Moment hierarchy for the mixed-field Ising antiferromagnet on a six-coordinated tetragonal net, J = (1, 1, 0.2), g = 3.5, h = 0.8

Spins 1/2 with Pauli matrices X, Y, Z sit on an infinite six-coordinated tetragonal net. Its 3D cell has two sites (A1, A2), and A1(1,1,0) is A1 shifted by (1,1,0) cells. Each cell's six bonds form three symmetry classes:
class 1, J₁ = 1: A1–A1(1,1,0), A2–A2(1,−1,0) (making chains)
class 2, J₂ = 1: A1–A1(1,0,0), A2–A2(0,1,0) (making chains)
class 3, J₃ = 0.2: A1–A2, A1–A2(0,0,−1) (making chains)
H = Σ J ZᵢZⱼ − h Σ Xᵢ − g Σ Zᵢ counts each bond once, with g = 3.5 and h = 0.8. Bound the ground-state energy per site, e.

Bounds and proved ranges are rounded outwards (lower ends down, upper ends up). Gaps and percentages come from the printed numbers.

Let z₁, z₂, z₃ be the means of ⟨ZZ⟩ over each class, x that of ⟨X⟩ over the sites and m that of ⟨Z⟩ over the sites. Then e = z₁ + z₂ + 0.2 z₃ − 0.8 x − 3.5 m. Squares give a first bound. Products are symmetrized, so that anticommuting strings cancel, and a string outside H is bounded by ±1.
Call A1 site 0 and A1(1,1,0), A1(−1,−1,0), A1(1,0,0), A1(−1,0,0), A2, A2(0,0,−1) sites 1 to 6, with T₁ = Z₀Z₁+Z₀Z₂, T₂ = Z₀Z₃+Z₀Z₄, T₃ = Z₀Z₅+Z₀Z₆, T₄ = X₀ and T₅ = Z₀. For V = −1.3 − 0.28 T₁ − 0.28 T₂ − 0.05 T₃ + 0.44 T₄ + T₅,
  0 ≤ V² = 1.69 + 0.728 T₁ + 0.728 T₂ + 0.13 T₃ − 1.144 T₄ − 2.6 T₅ + 0.0784 T₁² + 0.1568 T₁T₂ + 0.028 T₁T₃ − 0.2464 T₁T₄ − 0.56 T₁T₅ + 0.0784 T₂² + 0.028 T₂T₃ − 0.2464 T₂T₄ − 0.56 T₂T₅ + 0.0025 T₃² − 0.044 T₃T₄ − 0.1 T₃T₅ + 0.1936 T₄² + 0.88 T₄T₅ + T₅².
On average T₁ = 2z₁, T₂ = 2z₂, T₃ = 2z₃, T₄ = x, T₅ = m, T₁² ≤ 4, T₁T₂ ≤ 4, T₁T₃ ≤ 4, T₁T₄ = 0, T₁T₅ = 2m, T₂² ≤ 4, T₂T₃ ≤ 4, T₂T₄ = 0, T₂T₅ = 2m, T₃² ≤ 4, T₃T₄ = 0, T₃T₅ = 2m, T₄² = 1, T₄T₅ = 0 and T₅² = 1, so 1.456 z₁ + 1.456 z₂ + 0.26 z₃ − 1.144 x − 5.04 m ≥ −4.372.
Multiplying by 0.6868 gives e ≥ −3.00269 + R, with the remainder R = 0.00002 z₁ + 0.00002 z₂ + 0.02144 z₃ − 0.01431 x − 0.03853 m (rounded away from zero). Since z₁ ≥ −1, z₂ ≥ −1, z₃ ≥ −1, x ≤ 1 and m ≤ 1, R ≥ −0.07432. So e ≥ −3.0771.

Any state bounds e from above. These repeat a unit along the given cell vectors, perhaps with commuting or disjoint gates on top, so that interval arithmetic can evaluate them on the infinite lattice.
optimized unit | repeated by | e ≤
eight unentangled spins | (2,0,0) (0,2,0) (0,0,1) | −2.2544
eight spins with 24 commuting gates exp(−iθSᶻSᶻ), one a bond, in local axes | (2,0,0) (0,2,0) (0,0,1) | −2.2592
one 8-site cluster | (2,0,0) (0,2,0) (0,0,1) | −2.2568
one 8-site cluster joined by two 4-site gates | (2,0,0) (0,2,0) (0,0,1) | −2.2586

The matrix ⟨P†Q⟩ over any list of operators is positive semidefinite in every state. A ground state averaged over symmetries keeps its energy, so entries can be equated under translations and 8 point operations, and many vanish or coincide by spin symmetries and time reversal. Optimizing over the remaining entries, or moments, is a semidefinite program, whose dual certificate is verified in interval arithmetic. The list is centred on A1, with 1 included, and reach is the sum of an operator's sites' distances from the centre, in bonds. For example, with A1, A1(1,1,0), A1(1,0,0), A2 as sites 0 to 3, the matrix's real part includes
P \ Q | Z₀ | Z₁ | Z₂ | Z₃ | iY₀
Z₀ | 1 | z₁ | z₂ | z₃ | x
Z₁ | z₁ | 1 | ⟨Z₁Z₂⟩ | ⟨Z₁Z₃⟩ | 0
Z₂ | z₂ | ⟨Z₁Z₂⟩ | 1 | ⟨Z₂Z₃⟩ | 0
Z₃ | z₃ | ⟨Z₁Z₃⟩ | ⟨Z₂Z₃⟩ | 1 | 0
iY₀ | x | 0 | 0 | 0 | 1

rung | operators added (how many) | moments | e ≥ | relative gap to −2.2592 | uncertified z₁, z₂, z₃, x, m | seconds
1 | X, Y, Z to reach 1 (21); H's own bond strings to reach 1 (6) | 62 | −2.4233 | 7.3% | −0.67, −0.67, −0.65, 0.48, 0.16 | <0.1
2 | X, Y, Z to reach 2 (99); H's own bond strings to reach 4 (52) | 620 | −2.3341 | 3.3% | −0.52, −0.52, −0.30, 0.51, 0.24 | 0.4
3 | other Pauli strings on bonds to reach 1 (48) | 1321 | −2.2846 | 1.1% | −0.50, −0.50, −0.23, 0.49, 0.24 | 1
4 | X, Y, Z to reach 3 (285); H's own bond strings to reach 6 (182) | 4286 | −2.2804 | 0.94% | −0.51, −0.50, −0.23, 0.49, 0.24 | 46

Starting from rung 3's −2.2846, each group of operators is either dropped or extended by one shell, and the extensions' gains were used to choose rung 4:
operators | e ≥ if dropped | next reach (how many) | moments | e ≥ if extended
X, Y, Z | −2.3901 | 3 (285) | 2843 | −2.2815
H's own bond strings | −2.2881 | 5 (146) | 2316 | −2.2829
other Pauli strings on bonds | −2.3341 | not run | – | –
Dropping X, Y, Z costs most, 0.1055 or 415% of that rung's gap. Of the extensions that were run, that of X, Y, Z gains most, 0.0031 or 12% of that rung's gap.

Rung 4 raises the −3.0771 worked out above to −2.2804, with a separate certificate that isn't printed. So −2.2804 ≤ e ≤ −2.2592, which is 0.0048 to 0.0260 below the unentangled state's −2.2544. Diagonalizing 16 sites with periods (2,−1,1) (1,2,0) (1,−1,−1) gives an uncertified −2.1811, which the upper bound rules out for the infinite lattice. Minimizing and maximizing a mean under rung 3 and e ≤ −2.2592 bounds it too.
symmetry-averaged mean | rung 4, uncertified | best trial state | proved range
z₁ | −0.506 | −0.526 | −0.727 to −0.237
z₂ | −0.504 | −0.525 | −0.724 to −0.235
z₃ | −0.228 | −0.106 | not run
x | 0.487 | 0.484 | not run
m | 0.239 | 0.229 | 0.129 to 0.371
ZZ on A1–A1(0,1,0) (2 steps) | 0.561 | not run | 0.332 to 0.762
ZZ on A1–A2(1,0,0) (2 steps) | 0.080 | not run | −0.017 to 0.197
ZZ on A1–A1(1,−1,0) (3 steps) | −0.486 | not run | −0.776 to 0.009
ZZ on A1–A1(1,2,0) (3 steps) | −0.452 | not run | not run
ZZ on A1–A1(0,2,0) (4 steps) | 0.623 | not run | not run

At other values of g, rung 3 and a state with commuting gates, its repeating unit and angles chosen afresh for each row, give these bounds, beside some of the rung's uncertified means:
g | e ≥ | e ≤ | relative gap | m | ZZ on A1–A1(0,1,0)
0.5 | −2.1017 | −2.0823 | 0.93% | 0.01 | 0.94
1.5 | −2.1133 | −2.0943 | 0.91% | 0.02 | 0.92
2.5 | −2.1494 | −2.1315 | 0.84% | 0.06 | 0.85
4.5 | −2.7311 | −2.7142 | 0.62% | 0.68 | 0.52
5.5 | −3.5271 | −3.5263 | 0.023% | 0.87 | 0.77
7.5 | −5.4000 | −5.3999 | 0.0019% | 0.97 | 0.94